Low levels of a potential that changes its power in six dimensions, bounded by tangent power laws

In the continuum in six dimensions, H = −∇² + V(r) (ħ = 1, mass ½), with V(r) = 30r⁴/(1 + r²). A level (n,ℓ) has n radial nodes and angular momentum ℓ. Bound (0,0), (0,1), (1,0), (1,1), (0,3), (2,0), (0,4), (1,3) and (3,0), with errors relative to each level's kinetic energy.

Bounds are rounded outwards (lower ones down, upper ones up). Errors and gaps come from the printed numbers.

Here V′ = 60r³(2 + r²)/(1 + r²)² is positive, and V″ = 60r²(6 + 3r² + r⁴)/(1 + r²)³. If V is a convex function of h(r), each tangent c + a h lies below V and bounds every level from below, by min–max. Concavity gives upper bounds. Any contact radius t is valid. The tables round the best t, and give the tangent's a and c, the level in the potential a h, and the bound that results. Errors are measured from the middle of the node count's intervals, in the last table.

For h = r², rV″ − V′ = 240r³/(1 + r²)³ is positive, so V is convex in h. Then a = 30t²(2 + t²)/(1 + t²)² and c = −30t⁴/(1 + t²)². The oscillator gives E ≥ c + M√a, with M = 4n + 2ℓ + 6. This is best where t³V′ = 60t⁶(2 + t²)/(1 + t²)² equals 0.5M².
level | M | t | a | c | level of a h | lower | error
(0,0) | 6 | 0.83 | 19.482 | −4.991 | 26.483 | 21.49 | 6.3%
(0,1) | 8 | 0.93 | 21.374 | −6.453 | 36.986 | 30.53 | 4.2%
(1,0) | 10 | 1.02 | 22.79 | −7.80 | 47.74 | 39.9 | 8.1%
(1,1) | 12 | 1.11 | 23.98 | −9.14 | 58.76 | 49.6 | 6.3%
(0,3) | 12 | 1.11 | 23.979 | −9.141 | 58.762 | 49.62 | 2.2%
(2,0) | 14 | 1.19 | 24.86 | −10.31 | 69.80 | 59.4 | 7.6%
(0,4) | 14 | 1.19 | 24.861 | −10.306 | 69.805 | 59.49 | 1.7%
(1,3) | 16 | 1.26 | 25.52 | −11.29 | 80.83 | 69.5 | 4.0%
(3,0) | 18 | 1.33 | 26.087 | −12.244 | 91.936 | 79.6 | 6.8%

For h = r⁴, rV″ − 3V′ = −120r⁵(3 + r²)/(1 + r²)³ is negative, so V is concave in h. Then a = 15(2 + t²)/(1 + t²)² and c = 15t⁶/(1 + t²)². By scaling, E ≤ c + ε a^(1/3), where ε is a node-count bound for −∇² + r⁴.
level | ε | t | a | c | level of a h | upper | error
(0,0) | 8.9281 | 0.85 | 13.764 | 1.907 | 21.396 | 23.31 | 7.2%
(0,1) | 12.844 | 0.95 | 12.03 | 3.05 | 29.43 | 32.5 | 6.4%
(1,0) | 18.311 | 1.07 | 10.25 | 4.89 | 39.78 | 44.7 | 11%
(1,1) | 23.032 | 1.15 | 9.239 | 6.43 | 48.33 | 54.8 | 11%
(0,3) | 21.591 | 1.12 | 9.605 | 5.83 | 45.90 | 51.8 | 5.2%
(2,0) | 28.963 | 1.24 | 8.241 | 8.47 | 58.50 | 67.0 | 14%
(0,4) | 26.35 | 1.2 | 8.667 | 7.52 | 54.13 | 61.7 | 4.6%
(1,3) | 33.097 | 1.3 | 7.649 | 10.01 | 65.21 | 75.3 | 10%
(3,0) | 40.656 | 1.39 | 6.861 | 12.58 | 77.25 | 89.9 | 15%

A validated node count gives the true levels. They are shown with the gap between the best bounds above, the uncertified kinetic energy and mean radius, and the local power 1 + rV″/V′ there:
level | E between | envelope gap | ⟨T⟩ | ⟨r⟩ | power
(0,0) | 22.335 and 22.336 | 13% | 13.5 | 0.786 | 2.94
(0,1) | 31.309 and 31.310 | 11% | 18.7 | 0.899 | 2.79
(1,0) | 41.88 and 41.89 | 20% | 24.5 | 0.939 | 2.74
(1,1) | 51.46 and 51.47 | 17% | 29.8 | 1.03 | 2.63
(0,3) | 50.260 and 50.261 | 7.4% | 29.5 | 1.08 | 2.58
(2,0) | 62.11 and 62.12 | 21% | 35.5 | 1.08 | 2.58
(0,4) | 60.078 and 60.079 | 6.3% | 35.0 | 1.16 | 2.51
(1,3) | 71.12 and 71.13 | 14% | 40.6 | 1.20 | 2.48
(3,0) | 82.74 and 82.75 | 22% | 46.5 | 1.20 | 2.48

Of the eight steps between these levels in order of energy, the envelopes prove (0,0) < (0,1), (0,1) < (1,0), (1,0) < (0,3), (1,1) < (0,4), (2,0) < (1,3) and (1,3) < (3,0).